Order of two Bloch levels at Γ in a hexagonal lattice with space group P6̄c2

A particle in the infinite continuum has H = −∇² + V, with

V = 0.8 C₁ + C₂
C₁ = sin x − sin y − sin(x − y)
C₂ = [sin(2x − y) − sin(x − 2y) − sin(x + y)] sin z

The coordinates are the phases bᵢ·r of the cell's reciprocal basis, so ∇² = ∂x² + ∂x∂y + ∂y² + 1.5∂z², with energies in units of ħ²b₁²/2m. Reciprocal vectors G = (h, j, l) have integer entries, and |G|² = h² + hj + j² + 1.5l².

At Bloch vector k = (0, 0, 0), sector A is even under (x, y, z) → (−x + y, −x, −z + π), and odd under (−x + y, y, z + π). Sector B is odd under (−x + y, y, z + π) and (−y, x − y, −z + π). Bound their lowest levels, E_A and E_B, and Δ = E_B − E_A.

Bounds are rounded outwards (lower ones down, upper ones up). Percentages, and bounds on Δ for this V, come from the printed numbers.

Term by term V ≥ −(0.8×3 + 1×3) = −5.4, and subdividing the cell proves V ≥ v = −2.8.

Sector A has symmetrized waves of kinetic energy 1.5, 2.5, 2.5, …, of which nine are needed.

function | kinetic energy t | mean square
f₁ = sin z | 1.5 | 1/2
f₂ = [sin x − sin y − sin(x − y)] sin z | 2.5 | 3/4
f₃ = [cos x + cos y + cos(x − y)] sin z | 2.5 | 3/4
f₄ = sin(2x − y) − sin(x − 2y) − sin(x + y) | 3 | 3/2
f₅ = [cos(2x − y) + cos(x − 2y) + cos(x + y)] sin z | 4.5 | 3/4
f₆ = [cos 2x + cos 2y + cos(2x − 2y)] sin z | 5.5 | 3/4
f₇ = cos(3x − 2y) − cos(3x − y) − cos(2x − 3y) + cos(2x + y) + cos(x − 3y) − cos(x + 2y) | 7 | 3
f₈ = [sin(2x − y) − sin(x − 2y) − sin(x + y)] cos 2z | 9 | 3/4
f₉ = [cos(3x − 2y) − cos(3x − y) − cos(2x − 3y) + cos(2x + y) + cos(x − 3y) − cos(x + 2y)] cos 2z | 13 | 3/2

C₁f₁ = f₂
C₂f₁ = (1/2) f₄ − (1/2) f₈
Vf₁ = 0.8 f₂ + 0.5 f₄ − 0.5 f₈
C₁f₂ = (3/2) f₁ − f₃ + f₅ − (1/2) f₆
C₂f₂ = (1/4) f₇ − (1/4) f₉
Vf₂ = 1.2 f₁ − 0.8 f₃ + 0.8 f₅ − 0.4 f₆ + 0.25 f₇ − 0.25 f₉

So f₁ has energy θ = 1.5, and squared couplings (after normalization) w₂ = 0.8²×(3/2) = 0.96, w₄ = 0.5²×3 = 0.75 and w₈ = 0.5²×(3/2) = 0.375. Orthogonal to f₁ and f₂, H ≥ t + v ≥ 2.5 − 2.8 = −0.3. So E = −0.64 is a lower bound if the Schur complement of H − E on f₁ and f₂ is nonnegative. Each other function lowers that by at most the product of its couplings over t + v − E, which leaves 1/2 × [[a, b], [b, c]], with
a = 2.14 − 0.75/0.84 − 0.375/6.84 ≥ 1.192
c = 4.71 − 0.96/0.34 − 0.96/2.34 − 0.24/3.34 − 0.375/4.84 − 0.1875/10.84 ≥ 1.309
b = 1.2
As a > 0 and ac ≥ b², E_A ≥ −0.64. From above, f₁ + u f₂ has energy (1.5 + 2.4 u + 3.75 u²)/(1 + 1.5 u²), and u = −0.5 gives E_A ≤ 0.90.

Sector B starts at t = 1.5, 2.5, 2.5, …, of which seven are needed.

function | t | mean square
g₁ = cos z | 1.5 | 1/2
g₂ = [cos x + cos y + cos(x − y)] cos z | 2.5 | 3/4
g₃ = [sin x − sin y − sin(x − y)] cos z | 2.5 | 3/4
g₄ = [cos(2x − y) + cos(x − 2y) + cos(x + y)] cos z | 4.5 | 3/4
g₅ = [cos 2x + cos 2y + cos(2x − 2y)] cos z | 5.5 | 3/4
g₆ = [sin(2x − y) − sin(x − 2y) − sin(x + y)] sin 2z | 9 | 3/4
g₇ = [cos(3x − 2y) − cos(3x − y) − cos(2x − 3y) + cos(2x + y) + cos(x − 3y) − cos(x + 2y)] sin 2z | 13 | 3/2

C₁g₁ = g₃
C₂g₁ = (1/2) g₆
Vg₁ = 0.8 g₃ + 0.5 g₆
C₁g₃ = (3/2) g₁ − g₂ + g₄ − (1/2) g₅
C₂g₃ = (1/4) g₇
Vg₃ = 1.2 g₁ − 0.8 g₂ + 0.8 g₄ − 0.4 g₅ + 0.25 g₇

Here θ = 1.5, and w₃ = 0.8²×(3/2) = 0.96 and w₆ = 0.5²×(3/2) = 0.375. Keeping g₁ and g₃, with E = −0.59 below 2.5 − 2.8:
a = 2.09 − 0.375/6.79 ≥ 2.034
c = 4.635 − 0.96/0.29 − 0.96/2.29 − 0.24/3.29 − 0.1875/10.79 ≥ 0.815
b = 1.2
As a > 0 and ac ≥ b², E_B ≥ −0.59. From above, g₁ + u g₃ has energy (1.5 + 2.4 u + 3.75 u²)/(1 + 1.5 u²), and u = −0.5 gives E_B ≤ 0.90.

So far −1.49 ≤ Δ ≤ 1.54, which leaves the order open. Now let P project on a sector's n functions of least kinetic energy, listed above or not. Ritz's upper bound ignores the rest. Schur's lower bound keeps the couplings to them, but lowers V to −2.8 among them. Aronszajn's lowers W = V + 2.8 ≥ 0 to WP(PWP)⁻¹PW, and also bounds the second level, which Temple's inequality needs.

sector | n | Ritz (upper) | Schur | Aronszajn | Temple | (upper − best lower)/splitting | time
A | 1 | 1.50 | −0.89 | −0.48 | no bound | 1087% | 6 ms
A | 3 | 0.79 | −0.36 | −0.13 | −12.28 | 505% | 4 ms
A | 7 | 0.560 | 0.468 | 0.477 | 0.161 | 46% | 4 ms
A | 19 | 0.5007 | 0.4988 | 0.4988 | 0.4838 | 1.0% | 6 ms
A | 45 | 0.499187 | 0.499165 | 0.499165 | 0.498785 | 0.012% | 11 ms
A | 102 | 0.49916748 | 0.49916746 | 0.49916745 | 0.49916680 | 1.1×10⁻⁵% | 26 ms
B | 1 | 1.50 | −0.74 | −0.46 | no bound | 1076% | 4 ms
B | 3 | 0.79 | 0.50 | 0.56 | 0.21 | 126% | 4 ms
B | 8 | 0.705 | 0.672 | 0.673 | 0.557 | 18% | 4 ms
B | 19 | 0.68148 | 0.68122 | 0.68122 | 0.67854 | 0.14% | 5 ms
B | 42 | 0.6812652 | 0.6812614 | 0.6812615 | 0.6811933 | 0.0020% | 10 ms

Hence 0.18209402 ≤ Δ ≤ 0.18209774, and A is lower. Among all the levels at this k (uncertified), E_A is band 5 and E_B is band 6.

First-order perturbation theory gives Δ = 0, missing the splitting. Second order gives 1.5 − 0.96/1 − 0.75/1.5 − 0.375/7.5 ≈ −0.010 for A, which is provably too low, by about 280% of |Δ|. For B it gives 1.5 − 0.96/1 − 0.375/7.5 ≈ 0.490, which is provably too low, by about 105% of |Δ|.

By Hellmann–Feynman, ⟨C⟩ is a level's slope in that term's amplitude. Every term has mean 0 in f₁ and g₁. The means in the converged states are uncertified, and the last column is proved.

term | mean in state A | in state B | Δ without the term
C₁ | −1.30 | −1.61 | [0.431, 0.432]
C₂ | −0.46 | −0.05 | [−0.000001, 0.000001]